Testing the largest local energy for a quartic-plus-sextic potential in three dimensions

(a) A particle in three dimensions has H = −∇² + V with V = r⁶/2 + 4r⁴ (ħ²/2m = 1). E₀ is its lowest energy with angular momentum ℓ = 1. Writing ψ = rYf(r), with Y a spherical harmonic, makes f a radial function in 5 dimensions, with ∇²f = f″ + 4f′/r and weight r⁴. Let φ > 0 stand for f and have −φ′/φ = W, where W = 2r³ + r/2. Prove or refute the claim E₀ ≤ sup Hφ/φ.
(b) As in (a), with V = r⁶ + 4r⁴ and W = 4r³ + r/2.
(c) As in (a), with V = 2r⁶ + 4r⁴ and W = 4r³ + r.

Bounds are rounded outwards (lower ones down, upper ones up). Gaps and percentages come from the rounded numbers as printed.

(a) The local energy is U = Hφ/φ = V + div W − W², where div W = W′ + 4W/r. Here
  div W = 14r² + 5/2 and W² = 4r⁶ + 2r⁴ + r²/4
  U = −7r⁶/2 + 2r⁴ + 55r²/4 + 5/2
  129/8 − U = 7r⁶/2 − 2r⁴ − 55r²/4 + 109/8 = (r² − 4/3)²(7r²/2 + 16/3) + 2(r² − 23/16)² + 37/3456 ≥ 0
so sup U ≤ 129/8 < 16.13. As φ = e^(−r⁴/2 − r²/4) decays, its energy is an average of U, and the claim is true.

The other half of Barta's inequality, E₀ ≥ inf U, holds for any other W too, and needs no decay. With W = br³ + ar, U = (1/2 − b²)r⁶ + (4 − 2ab)r⁴ + (7b − a²)r² + 5a, and inf U is largest near a = 2.43 and b = 0.707. For W = 7r³/10 + 49r/20,
  div W = 49r²/10 + 49/4 and W² = 49r⁶/100 + 343r⁴/100 + 2401r²/400
  U = r⁶/100 + 57r⁴/100 − 441r²/400 + 49/4
  U − 469/40 = r⁶/100 + 57r⁴/100 − 441r²/400 + 21/40 = (r² − 1)²(r²/100 + 43/320) + (729/1600)(r² − 25/27)² ≥ 0
so E₀ ≥ 469/40 > 11.72.

Upper bound. The state f = e^(−ar²/2) has ⟨rⁿ⁺²⟩/⟨rⁿ⟩ = (n + 5)/(2a), and kinetic energy 5a/2. So ⟨H⟩ = 5a/2 + 315/(16a³) + 35/a², which has a minimum near a = 3.28, and a = 3 gives E₀ ≤ 15/2 + 35/48 + 35/9 = 1745/144 < 12.12.

So 11.72 ≤ E₀ ≤ 12.12, a gap of 3.4% of the height above the bottom of the well. Numerically (uncertified) E₀ ≈ 11.861. On the same scale the lower bound misses it by 1.2%, and the upper bounds 16.13 and 12.12 by 36% and 2.2%.

(b) Here
  div W = 28r² + 5/2 and W² = 16r⁶ + 4r⁴ + r²/4
  U = −15r⁶ + 111r²/4 + 5/2
  137/8 − U = 15r⁶ − 111r²/4 + 117/8 = (r² − 4/5)²(15r² + 171/8) + (21/8)(r² − 3/5)² ≥ 0
so sup U ≤ 137/8 < 17.13. As φ = e^(−r⁴ − r²/4) decays, its energy is an average of U, and the claim is true.

With W = ar, U = r⁶ + 4r⁴ − a²r² + 5a, and inf U is largest near a = 2.97. For W = 3r,
  div W = 15 and W² = 9r²
  U = r⁶ + 4r⁴ − 9r² + 15
  U − 65/6 = r⁶ + 4r⁴ − 9r² + 25/6 = r²(r² − 1)² + 6(r² − 5/6)² ≥ 0
so E₀ ≥ 65/6 > 10.83.

Upper bound. The state f = e^(−ar²/2) has ⟨rⁿ⁺²⟩/⟨rⁿ⟩ = (n + 5)/(2a), and kinetic energy 5a/2. So ⟨H⟩ = 5a/2 + 315/(8a³) + 35/a², which has a minimum near a = 3.47, and a = 7/2 gives E₀ ≤ 35/4 + 45/49 + 20/7 = 2455/196 < 12.53.

So 10.83 ≤ E₀ ≤ 12.53, a gap of 14% of the height above the bottom of the well. Numerically (uncertified) E₀ ≈ 12.339. On the same scale the lower bound misses it by 12%, and the upper bounds 17.13 and 12.53 by 39% and 1.5%.

(c) Here
  div W = 28r² + 5 and W² = 16r⁶ + 8r⁴ + r²
  U = −14r⁶ − 4r⁴ + 27r² + 5
  69/4 − U = 14r⁶ + 4r⁴ − 27r² + 49/4 = 14r²(r² − 3/4)² + 25(r² − 7/10)² + r²/8 ≥ 0
so sup U ≤ 69/4 = 17.25. As φ = e^(−r⁴ − r²/2) decays, its energy is an average of U, and the claim is true.

With W = br³ + ar, U = (2 − b²)r⁶ + (4 − 2ab)r⁴ + (7b − a²)r² + 5a, and inf U is largest near a = 2.60 and b = 1.08. For W = 11r³/10 + 13r/5,
  div W = 77r²/10 + 13 and W² = 121r⁶/100 + 143r⁴/25 + 169r²/25
  U = 79r⁶/100 − 43r⁴/25 + 47r²/50 + 13
  U − 13 = 79r⁶/100 − 43r⁴/25 + 47r²/50 = (79/100)r²(r² − 86/79)² + 3r²/790 ≥ 0
so E₀ ≥ 13.

Upper bound. The state f = e^(−ar²/2) has ⟨rⁿ⁺²⟩/⟨rⁿ⟩ = (n + 5)/(2a), and kinetic energy 5a/2. So ⟨H⟩ = 5a/2 + 315/(4a³) + 35/a², which has a minimum near a = 3.76, and a = 4 gives E₀ ≤ 10 + 315/256 + 35/16 = 3435/256 < 13.42.

So 13.00 ≤ E₀ ≤ 13.42, a gap of 3.2% of the height above the bottom of the well. Numerically (uncertified) E₀ ≈ 13.119. On the same scale the lower bound misses it by 0.91%, and the upper bounds 17.25 and 13.42 by 31% and 2.3%.